The magnetization curve of the spin-(½, 3/2) Heisenberg dimerized J₁–J₂ chain

Each cell n ∈ ℤ has spins aₙ and bₙ of lengths ½ and 3/2 (ħ = 1), and

H = H₀ − h Sᶻ_total, with H₀ = Σₙ [aₙ·bₙ + 2 bₙ·aₙ₊₁ − 1.5 (aₙ·aₙ₊₁ + bₙ·bₙ₊₁)].

Bound M, the ground state's Sᶻ per cell, for h ≥ 0.

Bounds on energies, M and h are rounded outwards (lower ones down, upper ones up). Widths come from the printed bounds.

Let e(h) be the ground-state energy per cell. At h = 4, the translates of

K = a₁·b₁ + 1.5 b₁·a₂ + 0.5 b₂·a₃ + 0.75 a₁·a₂ − 2.25 a₂·a₃ − 1.5 b₁·b₂ − 1.25 aᶻ₁ − 1.75 aᶻ₂ − aᶻ₃ − 3.25 bᶻ₁ − 0.75 bᶻ₂

add up to H. The lowest sectors of K begin at −10.627 for total Sᶻ = 3/2 (20 states), −10.654 for 5/2 (12), −10.397 for 7/2 (5) and −9.5 for 9/2 (1). So e(4) ≥ −10.654.

Below, L ≤ e comes in the same way from clusters of up to seven spins, with the best added operator that cancels between translates. These are separate certificates, which are not printed, and L(4) = −10.578 improves on the bound from K. A matrix-product state with ⟨H₀⟩ ≤ ε and magnetization m (both rounded safely) gives e ≤ U = ε − hm, rounded up. Reversing all spins shows that M ≥ 0 for h > 0. A ground state at h is a trial state at h′, so (h′ − h)M ≤ U(h) − L(h′), and the best h′ on each side gives the last column. A cluster certificate proves M = 2 for h > 6.001.

h | ε | m | U | L | proved M
0 | −6.5499 | 1 | −6.5499 | −6.606 | within ±1.01
0.5 | −6.5499 | 1 | −7.0499 | −7.096 | 0.88 to 1.01
1 | −6.5499 | 1 | −7.5499 | −7.59 | 0.943 to 1.010
1.5 | −6.5499 | 1 | −8.0499 | −8.085 | 0.962 to 1.012
2 | −6.5499 | 1 | −8.5499 | −8.581 | 0.971 to 1.015
2.5 | −6.5499 | 1 | −9.0499 | −9.079 | 0.977 to 1.019
3 | −6.5499 | 1 | −9.5499 | −9.578 | 0.981 to 1.029
3.5 | −6.5499 | 1 | −10.0499 | −10.078 | 0.984 to 1.057
4 | −6.5499 | 1 | −10.5499 | −10.578 | 0.98 to 1.26
4.5 | −5.447 | 1.2618 | −11.1251 | −11.179 | 1.09 to 1.48
5 | −4.4729 | 1.4669 | −11.8074 | −11.865 | 1.25 to 1.66
5.5 | −3.3386 | 1.6828 | −12.594 | −12.634 | 1.45 to 1.82
6 | −1.49999 | 2 | −13.49999 | −13.50001 | 1.73 to 2
6.5 | −1.5 | 2 | −14.5 | −14.5 | 2

The trial energy −6.5499 − h exceeds L(0) by at most 0.0561 and L(4) by at most 0.0281, so 1 − 0.0561/h ≤ M ≤ 1 + 0.0281/(4 − h) in between. For 1 ≤ h ≤ 3, this keeps M within 0.943 to 1.029, where 1 is 1/2 of saturation. The trial state at h = 0 has, averaged over n, ⟨aᶻₙ⟩ = −0.404, ⟨bᶻₙ⟩ = 1.404, ⟨aₙ·bₙ⟩ = −0.876, ⟨bₙ·aₙ₊₁⟩ = −1.031, ⟨aₙ·aₙ₊₁⟩ = 0.227 and ⟨bₙ·bₙ₊₁⟩ = 2.180.

At h = 2, the rows 0 and 4 give (−6.606 + 8.5499)/2 ≤ M ≤ (−8.5499 + 10.578)/2. That interval depends on the cluster (a run of sites in the order a₁, b₁, a₂, …) as follows.

best of up to three clusters of each length, by the sum of both L | L(0) | L(4) | M(2) | width, as a part of saturation | time
a₁…b₂ | −6.78 | −10.78 | 0.88 to 1.12 | 12% | 0.2 s
b₁…b₃ | −6.636 | −10.712 | 0.95 to 1.09 | 7.0% | 0.4 s
a₁…b₃ | −6.625 | −10.625 | 0.962 to 1.038 | 3.8% | 0.8 s
first table (up to 7 spins) | −6.606 | −10.578 | 0.971 to 1.015 | 2.2% | 6 s

The rounded table can't prove an exactly flat plateau, but it limits how wide one can be. A state of magnetization M has ⟨H₀⟩ ≥ L + hM for every row of the first table. To be a ground state it must lie at or below every trial energy, which is possible only between the fields listed here for chosen values of M.

M | ⟨H₀⟩ ≥ | lowest h | highest h
0 | −6.606 | 0 | (−6.5499 + 6.606)/1 ≤ 0.06
1 | −6.578 | 0 | (−5.447 + 6.578)/(1.2618 − 1) ≤ 4.33